From DQ towards DQG, one inequality at a time: HMgO, (5e, 5o)

The model geometry is linear, with these bond lengths in Å: Mg–O 1.88; Mg–H 1.69. H is the Coulomb Hamiltonian of 5 electrons in the 5 natural orbitals of a ²B₁ CASSCF/cc-pVTZ solution, with 8 inner orbitals (6 a₁, 1 b₁, 1 b₂) kept full. This finite model is defined by its integrals in double precision, and its lower bounds say nothing about the continuum.

Orbitals (C2v labels; main atomic weights; outer means beyond the valence shells):
1 (a₁): σ on O; O 2s 80%, O 2p 20%
2 (b₂), 3 (b₁): O 2pπ
4 (b₂), 5 (b₁): outer O pπ

The determinant Φ with occupations |22100⟩ and unpaired spins up lies at −275.0463 hartree. E is H's lowest doublet eigenvalue, in millihartree (mEh) from there, and −E will be called the correlation energy. Starting from the DQ lower bound, how much does each short violated inequality of type G buy?

Energy bounds are rounded outwards (lower ones down, upper ones up). The gaps and percentages that follow come from the printed numbers.

⟨H⟩ is linear in the one- and two-electron density matrices (the moments), so its minimum under conditions that every state obeys is a lower bound, here certified in interval arithmetic. The minimizing moments are called the optimum. With annihilators a, occupations n = a†a and their total N, ⟨B†B⟩ ≥ 0 for any linear combination B of monomials aa (D), a†a† (Q) or a†a (G). With S_z = S = 1/2, the sum rules are ⟨X(N↑ − 3)⟩ = ⟨X(N↓ − 2)⟩ = ⟨XS₊⟩ = 0 for X = 1 or a†a.

Full CI (20 ²B₁ functions) gives a state Ψ with the leading weights |22100⟩ 0.986, |20120⟩ 0.0066, |21011⟩ 0.0058, |02201⟩ 0.00074, |21110⟩ 0.00049, |02102⟩ 0.00022 and occupations 1.998, 1.980, 0.995, 0.020, 0.007. Ψ proves E ≤ −29.851 and is numerically exact, so a lower bound's gap to that is its own slack. DQ gives E ≥ −75.2, a gap of 152% of the correlation energy, and DQG gives E ≥ −31.044 (4.0%, in 0.1 s). Each step below finds a few monomials that expose a violation in the last optimum, imposes the condition on all their combinations (a small block of its matrix), and minimizes again. Progress is given as a share of the way from DQ to DQG. Moments are uncertified, and those of the DQ optimum include the occupations 1.970, 1.554, 1.409, 0.035, 0.033.

Step 1. The optimum violates G on orbital 1 [σ on O]. For B = a†₁↑a₁↓, B†B = (1−n₁↑)n₁↓ = n₁↓ − n₁↑n₁↓ has the rounded mean 0.000 in Ψ, but −0.012 in that optimum. Then E ≥ −70.2, up by 5.0, and 11% of the way.

Step 2. The optimum violates G on orbitals 2, 3 [O 2pπ] and 4, 5 [outer O pπ]. Take B₁ = a†₄↓a₂↓, B₂ = a†₃↑a₅↑ and B₃ = a†₂↑a₄↑.
rounded mean of | Ψ | after step 1
B₁†B₁ = n₂↓(1−n₄↓) = n₂↓ − n₂↓n₄↓ | 0.989 | 0.575
B₂†B₂ = (1−n₃↑)n₅↑ = n₅↑ − n₃↑n₅↑ | 0.006 | 0.013
B₃†B₃ = (1−n₂↑)n₄↑ = n₄↑ − n₂↑n₄↑ | 0.009 | 0.013
B₁†B₂ = a†₂↓a₄↓a†₃↑a₅↑ = a†₂↓a†₃↑a₅↑a₄↓ | 0.058 | 0.102
B₁†B₃ = a†₂↓a₄↓a†₂↑a₄↑ = a†₂↑a†₂↓a₄↓a₄↑ | −0.081 | −0.096
B₂†B₃ = a†₅↑a₃↑a†₂↑a₄↑ = −a†₂↑a†₅↑a₄↑a₃↑ | −0.005 | 0.000
For B = B₁ − 2B₂ + 2B₃, the last column gives ⟨B†B⟩ = 0.575 + 4×0.013 + 4×0.013 − 4×0.102 − 4×0.096 − 8×0.000 = −0.113, against 0.533 in Ψ. Then E ≥ −65.4, up by 4.8, and 22% of the way.

Step 3. The optimum violates G on orbitals 2, 3 [O 2pπ] and 4, 5 [outer O pπ]. Take B₁ = a†₅↓a₃↓, B₂ = a†₃↑a₅↑ and B₃ = a†₂↑a₄↑.
rounded mean of | Ψ | after step 2
B₁†B₁ = n₃↓(1−n₅↓) = n₃↓ − n₃↓n₅↓ | 0.001 | 0.630
B₂†B₂ = (1−n₃↑)n₅↑ = n₅↑ − n₃↑n₅↑ | 0.006 | 0.016
B₃†B₃ = (1−n₂↑)n₄↑ = n₄↑ − n₂↑n₄↑ | 0.009 | 0.016
B₁†B₂ = a†₃↓a₅↓a†₃↑a₅↑ = a†₃↑a†₃↓a₅↓a₅↑ | 0.000 | −0.104
B₁†B₃ = a†₃↓a₅↓a†₂↑a₄↑ = a†₂↑a†₃↓a₅↓a₄↑ | 0.000 | 0.112
B₂†B₃ = a†₅↑a₃↑a†₂↑a₄↑ = −a†₂↑a†₅↑a₄↑a₃↑ | −0.005 | 0.000
For B = B₁ + 3B₂ − 3B₃, the last column gives ⟨B†B⟩ = 0.630 + 9×0.016 + 9×0.016 − 6×0.104 − 6×0.112 − 18×0.000 = −0.378, against 0.226 in Ψ. Then E ≥ −61.1, up by 4.3, and 32% of the way.

Step 4. The optimum violates G on orbitals 2, 3 [O 2pπ]. For B = a†₃↑a₂↓, B†B = n₂↓(1−n₃↑) = n₂↓ − n₂↓n₃↑ has the mean 0.002 in Ψ, but −0.005 in that optimum. Then E ≥ −61.0, up by 0.1, and 32% of the way.

Step 5. The optimum violates G on orbitals 2, 3 [O 2pπ]. Take B₁ = a†₂↑a₃↓ and B₂ = a†₃↑a₂↓.
rounded mean of | Ψ | after step 4
B₁†B₁ = (1−n₂↑)n₃↓ = n₃↓ − n₂↑n₃↓ | 0.000 | 0.002
B₂†B₂ = n₂↓(1−n₃↑) = n₂↓ − n₂↓n₃↑ | 0.002 | 0.000
B₁†B₂ = a†₃↓a₂↑a†₃↑a₂↓ = −a†₃↑a†₃↓a₂↓a₂↑ | 0.000 | 0.010
In the last column B₂ has a mean square of about zero, which by Cauchy–Schwarz leaves no room for such a cross term. For B = B₁ − B₂, ⟨B†B⟩ = 0.002 + 0.000 − 2×0.010 = −0.018, against 0.002 in Ψ. Then E ≥ −60.8, up by 0.2, and 33% of the way.

Step 6. The optimum violates G on orbitals 2, 3 [O 2pπ] and 4, 5 [outer O pπ]. Take B₁ = a†₄↑a₃↓, B₂ = a†₂↑a₅↓ and B₃ = a†₃↑a₂↓.
rounded mean of | Ψ | after step 5
B₁†B₁ = n₃↓(1−n₄↑) = n₃↓ − n₃↓n₄↑ | 0.001 | 0.424
B₂†B₂ = (1−n₂↑)n₅↓ = n₅↓ − n₂↑n₅↓ | 0.000 | 0.008
B₃†B₃ = n₂↓(1−n₃↑) = n₂↓ − n₂↓n₃↑ | 0.002 | 0.003
B₁†B₂ = a†₃↓a₄↑a†₂↑a₅↓ = −a†₂↑a†₃↓a₅↓a₄↑ | 0.000 | −0.066
B₁†B₃ = a†₃↓a₄↑a†₃↑a₂↓ = a†₃↑a†₃↓a₄↑a₂↓ | 0.000 | −0.026
B₂†B₃ = a†₅↓a₂↑a†₃↑a₂↓ = −a†₃↑a†₅↓a₂↓a₂↑ | 0.000 | −0.008
For B = B₁ + 3B₂ + 3B₃, the last column gives ⟨B†B⟩ = 0.424 + 9×0.008 + 9×0.003 − 6×0.066 − 6×0.026 − 18×0.008 = −0.173, against 0.019 in Ψ. Then E ≥ −60.5, up by 0.3, and 33% of the way.

Step 7. The optimum violates G on orbitals 3 [O 2pπ] and 5 [outer O pπ]. Take B₁ = a†₃↑a₅↓ and B₂ = a†₃↑a₃↓.
rounded mean of | Ψ | after step 6
B₁†B₁ = (1−n₃↑)n₅↓ = n₅↓ − n₃↑n₅↓ | 0.000 | 0.006
B₂†B₂ = (1−n₃↑)n₃↓ = n₃↓ − n₃↑n₃↓ | 0.000 | 0.003
B₁†B₂ = (1 − n₃↑)a†₅↓a₃↓ | 0.000 | 0.011
In the last column the cross term's size exceeds the Cauchy–Schwarz limit √(0.006×0.003) = 0.004. For B = B₁ − B₂, ⟨B†B⟩ = 0.006 + 0.003 − 2×0.011 = −0.013, against 0.000 in Ψ. Then E ≥ −60.4, up by 0.1, and 34% of the way.

Step 8. The optimum violates G on orbitals 2, 3 [O 2pπ] and 4, 5 [outer O pπ]. Take B₁ = a†₄↑a₂↑, B₂ = a†₅↓a₃↓ and B₃ = a†₃↑a₅↑.
rounded mean of | Ψ | after step 7
B₁†B₁ = n₂↑(1−n₄↑) = n₂↑ − n₂↑n₄↑ | 0.990 | 0.978
B₂†B₂ = n₃↓(1−n₅↓) = n₃↓ − n₃↓n₅↓ | 0.001 | 0.435
B₃†B₃ = (1−n₃↑)n₅↑ = n₅↑ − n₃↑n₅↑ | 0.006 | 0.019
B₁†B₂ = a†₂↑a₄↑a†₅↓a₃↓ = −a†₂↑a†₅↓a₄↑a₃↓ | 0.000 | 0.000
B₁†B₃ = a†₂↑a₄↑a†₃↑a₅↑ = a†₂↑a†₃↑a₅↑a₄↑ | 0.048 | 0.135
B₂†B₃ = a†₃↓a₅↓a†₃↑a₅↑ = a†₃↑a†₃↓a₅↓a₅↑ | 0.000 | −0.066
For B = B₁ − B₂ − 6B₃, the last column gives ⟨B†B⟩ = 0.978 + 0.435 + 36×0.019 − 2×0.000 − 12×0.135 − 12×0.066 = −0.315, against 0.631 in Ψ. Then E ≥ −56.6, up by 3.8, and 42% of the way.

Step 9. The optimum violates G on orbitals 2, 3 [O 2pπ] and 4 [outer O pπ]. Take B₁ = a†₃↑a₄↓ and B₂ = a†₂↑a₃↓.
rounded mean of | Ψ | after step 8
B₁†B₁ = (1−n₃↑)n₄↓ = n₄↓ − n₃↑n₄↓ | 0.0034 | 0.0073
B₂†B₂ = (1−n₂↑)n₃↓ = n₃↓ − n₂↑n₃↓ | 0.0001 | 0.0001
B₁†B₂ = a†₄↓a₃↑a†₂↑a₃↓ = −a†₂↑a†₄↓a₃↓a₃↑ | −0.0005 | 0.0070
In the last column the cross term's size exceeds the Cauchy–Schwarz limit √(0.0073×0.0001) = 0.0009. For B = B₁ − B₂, ⟨B†B⟩ = 0.0073 + 0.0001 − 2×0.0070 = −0.0066, against 0.0045 in Ψ. Then E ≥ −56.6, with no visible gain.

Step 10. The optimum violates G on orbitals 2, 3 [O 2pπ] and 4, 5 [outer O pπ]. Take B₁ = a†₅↑a₃↑, B₂ = a†₅↓a₃↓ and B₃ = a†₂↑a₄↑.
rounded mean of | Ψ | after step 9
B₁†B₁ = n₃↑(1−n₅↑) = n₃↑ − n₃↑n₅↑ | 0.993 | 0.980
B₂†B₂ = n₃↓(1−n₅↓) = n₃↓ − n₃↓n₅↓ | 0.001 | 0.437
B₃†B₃ = (1−n₂↑)n₄↑ = n₄↑ − n₂↑n₄↑ | 0.009 | 0.014
B₁†B₂ = a†₃↑a₅↑a†₅↓a₃↓ = −a†₃↑a†₅↓a₅↑a₃↓ | 0.000 | 0.001
B₁†B₃ = a†₃↑a₅↑a†₂↑a₄↑ = a†₂↑a†₃↑a₅↑a₄↑ | 0.048 | 0.107
B₂†B₃ = a†₃↓a₅↓a†₂↑a₄↑ = a†₂↑a†₃↓a₅↓a₄↑ | 0.000 | 0.064
For B = B₁ + B₂ − 7B₃, the last column gives ⟨B†B⟩ = 0.980 + 0.437 + 49×0.014 + 2×0.001 − 14×0.107 − 14×0.064 = −0.289, against 0.763 in Ψ. Then E ≥ −55.2, up by 1.4, and 45% of the way.

Some later steps, taken in the same way:
step | type | the block's lowest eigenvalue | E ≥ | of the way | gap over −E
15 | G | −0.0045 | −53.2 | 50% | 78%
20 | G | −0.0028 | −52.0 | 53% | 74%
30 | G | −0.0014 | −50.8 | 55% | 70%
40 | G | −0.00044 | −50.4 | 56% | 69%

At step 10, withdrawing the block of step 1, 2, 3, 4, 5, 6, 7, 8, 9 or 10 would cost 2.8, 8.5, under 0.1, under 0.1, 0.2, 0.5, 0.1, 2.7, under 0.1 or 1.4 mEh. After step 40, the whole matrix still has an eigenvalue of −0.029 in G.